Bounds on the magnetization curve of the spin-1/2 Heisenberg antiferromagnet on the rhombus-decorated trellis lattice, J = (1, 1/2, 1/2)

Spins 1/2 sit on the infinite trellis lattice with every bond replaced by two paths of two bonds. Its 2D cell has twelve sites (A1, A2, B1 to B4, C1 to C4, D1, D2), and B1(1,0) is B1 shifted by (1,0) cells. Each cell's 20 bonds form three symmetry classes:
class 1, J₁ = 1: A1–B1, A1–B1(1,0), A1–B2, A1–B2(−1,0), A2–B3, A2–B3(1,0), A2–B4, A2–B4(1,0) (making one-dimensional strands)
class 2, J₂ = 1/2: A1–C1, A1–C2, A1–C3, A1–C4(1,0), A2–C1(−1,0), A2–C2, A2–C3, A2–C4 (making one-dimensional strands)
class 3, J₃ = 1/2: A1–D1(0,1), A1–D2(0,1), A2–D1, A2–D2 (making squares)
H = Σ J Sᵢ·Sⱼ − h Σ Sᶻᵢ counts each bond once, with ħ = 1. Bound the ground-state energy per site e at every h ≥ 0, and the field h* at which all spins become polarized.

Decimal bounds and ranges are rounded outwards (lower ends down, upper ends up). Gaps and the trial energy's size come from the rounded bounds.

Let c₁, c₂, c₃ be the mean of ⟨S·S⟩ over each class, and m that of ⟨Sᶻ⟩, which by site letter is m = (1/6)m(A) + (1/3)m(B) + (1/3)m(C) + (1/6)m(D). Then e = (2/3)c₁ + (1/3)c₂ + (1/6)c₃ − hm. A piece with total spin T has Tᶻ ≤ T, so any rising line under its levels, plotted against T, is an operator inequality in Tᶻ. Averaged over the piece's symmetry copies, it holds for these means in any state. S₁, S₂, … are a piece's spins as listed, and a sum of spins shares its letter with its quantum number.

The bond A1–B1 has levels −3/4, 1/4 at T = 0, 1, so c₁ ≥ max[−3/4, m(A) + m(B) − 3/4].
The bond A1–C1 likewise gives c₂ ≥ max[−3/4, m(A) + m(C) − 3/4].
The bond A1–D1(0,1) likewise gives c₃ ≥ max[−3/4, m(A) + m(D) − 3/4].
(a) On the three-arm star {A1, B1, B2, C1}, K = S₂+S₃+S₄ and T = S₁+K give S₁·K = (1/2)T(T+1) − (1/2)K(K+1) − 3/8. Its lowest level for each T is −3/4, −5/4, 3/4 at T = 0, 1, 2, and Tᶻ averages to m(A) + 2m(B) + m(C). So
  2c₁ + c₂ ≥ max[−5/4, 2m(A) + 4m(B) + 2m(C) − 13/4].
(b) On the four-arm star {A1, B1, B2, D1(0,1), D2(0,1)}, K = S₂+S₃+S₄+S₅ and T = S₁+K give S₁·K = (1/2)T(T+1) − (1/2)K(K+1) − 3/8. Its lowest level for each T is −1, −3/2, 1 at T = 1/2, 3/2, 5/2, and Tᶻ averages to m(A) + 2m(B) + 2m(D). So
  2c₁ + 2c₃ ≥ max[−3/2, (5/2)m(A) + 5m(B) + 5m(D) − 21/4].
(c) On the eight-arm star {A1, B1, B2, C1, C2, C3, B1(1,0), B2(−1,0), C4(1,0)}, K = S₂+…+S₉ and T = S₁+K give S₁·K = (1/2)T(T+1) − (1/2)K(K+1) − 3/8. Its lowest level for each T is −1, −3/2, −2, −5/2, 2 at T = 1/2, 3/2, 5/2, 7/2, 9/2, and Tᶻ averages to m(A) + 4m(B) + 4m(C). So
  4c₁ + 4c₂ ≥ max[−5/2, (9/2)m(A) + 18m(B) + 18m(C) − 73/4].
(d) On the six-arm star {A1, B1, B2, B1(1,0), B2(−1,0), D1(0,1), D2(0,1)}, K = S₂+…+S₇ and T = S₁+K give S₁·K = (1/2)T(T+1) − (1/2)K(K+1) − 3/8. Its lowest level for each T is −1, −3/2, −2, 3/2 at T = 1/2, 3/2, 5/2, 7/2, and Tᶻ averages to m(A) + 4m(B) + 2m(D). So
  4c₁ + 2c₃ ≥ max[−2, (7/2)m(A) + 14m(B) + 7m(D) − 43/4].

Minimizing e under these, with c₁ ≤ 1/4, c₂ ≤ 1/4, c₃ ≤ 1/4, |m(A)| ≤ 1/2, |m(B)| ≤ 1/2, |m(C)| ≤ 1/2 and |m(D)| ≤ 1/2, gives a broken line:
h | optimal c₁, c₂, c₃ | optimal m(A), m(B), m(C), m(D) | e ≥
0 to 13/4 | −41/104, −3/13, −11/52 | 1/52, 31/104, 1/2, 1/2 | −3/8 − (55/156)h
13/4 to 241/52 | −1/4, −3/8, −17/64 | −1/8, 13/32, 1/2, 1/2 | −43/128 − (35/96)h
above 241/52 | 1/4, 1/4, 1/4 | 1/2, 1/2, 1/2, 1/2 | 7/24 − (1/2)h
As e is concave in h, and its slope is at least −1/2, only the corners need proof, each by a positive combination of the inequalities:
  h = 0: e = (1/3)(c₁ + c₂) + (1/6)(2c₁ + c₃) ≥ −5/24 − 1/6 = −3/8
  h = 13/4: e = (3/4)(−m(C)) + (1/8)(−m(D)) + (1/6)(2c₁ + c₂ − 2m(A) − 4m(B) − 2m(C)) + (1/24)(4c₁ + 4c₃ − 5m(A) − 10m(B) − 10m(D)) + (1/6)(c₁ + c₂) ≥ −3/8 − 1/16 − 13/24 − 7/16 − 5/48 = −73/48
  h = 241/52: e = (21/26)(−m(C)) + (37/104)(−m(D)) + (3/52)(c₂ − m(A) − m(C)) + (35/156)(2c₁ + c₂ − 2m(A) − 4m(B) − 2m(C)) + (1/24)(4c₁ + 4c₃ − 5m(A) − 10m(B) − 10m(D)) + (1/156)(8c₁ + 8c₂ − 9m(A) − 36m(B) − 36m(C)) ≥ −21/52 − 37/208 − 9/208 − 35/48 − 7/16 − 73/312 = −79/39

Trial states give upper bounds. In the cone state the spins have azimuth 0° at A1, 0° at A2, 180° at B1, 180° at B2, 180° at B3, 180° at B4, 180° at C1, 180° at C2, 180° at C3, 180° at C4, 180° at D1, 180° at D2 in every cell, and one polar angle θ. So e ≤ −(7/24) sin²θ + (7/24) cos²θ − (1/2)h cos θ, which is least at cos θ = (3/7)h, up to 1.
State 1 has A1 and A2 down and the rest up: c₁ = −1/4, c₂ = −1/4, c₃ = −1/4 and m = 1/3, so e ≤ −7/24 − (1/3)h.
State 2 has all spins up: c₁ = 1/4, c₂ = 1/4, c₃ = 1/4 and m = 1/2, so e ≤ 7/24 − (1/2)h.

The pieces are added one at a time below. Gaps are relative to 0.291, the size of the trial energy at h = 0. The last column is what the inequalities allow once e is at most the trial energy, before that is rounded.
h | e ≥ from bonds | with (a) | with (b) | with (c) | with (d) | e ≤ | gap | m over its saturated value
0 | −0.875 | −0.542 | −0.500 | −0.438 | −0.375 | −0.291 (state 1) | 29% | ≤ 0.75
1 | −1.209 | −0.875 | −0.834 | −0.771 | −0.728 | −0.625 (state 1) | 35% | 0.50 to 0.78
2 | −1.542 | −1.209 | −1.167 | −1.105 | −1.081 | −0.958 (state 1) | 42% | 0.58 to 0.82
3 | −1.875 | −1.542 | −1.500 | −1.438 | −1.433 | −1.291 (state 1) | 49% | 0.61 to 0.90
4 | −2.209 | −1.875 | −1.834 | −1.795 | −1.795 | −1.708 (state 2) | 30% | 0.66 to 1.00

Above h = 241/52 the lower bound equals the polarized state's energy, so h* ≤ 241/52. The cone is lower than that state up to h = 7/3. Small tilts εu, with u = 7, 7, −2, −2, −2, −2, −1, −1, −1, −1, −1, −1 on A1, A2, B1, B2, B3, B4, C1, C2, C3, C4, D1, D2, do better. As Σ(uᵢ − uⱼ)² is 648, 512 and 256 by class, they change a cell's energy by ε²/2 times hΣSᵢuᵢ² − ΣJSᵢSⱼ(uᵢ − uⱼ)² = 60h − 258, which is negative for h < 43/10. So 4.300 ≤ h* ≤ 4.635.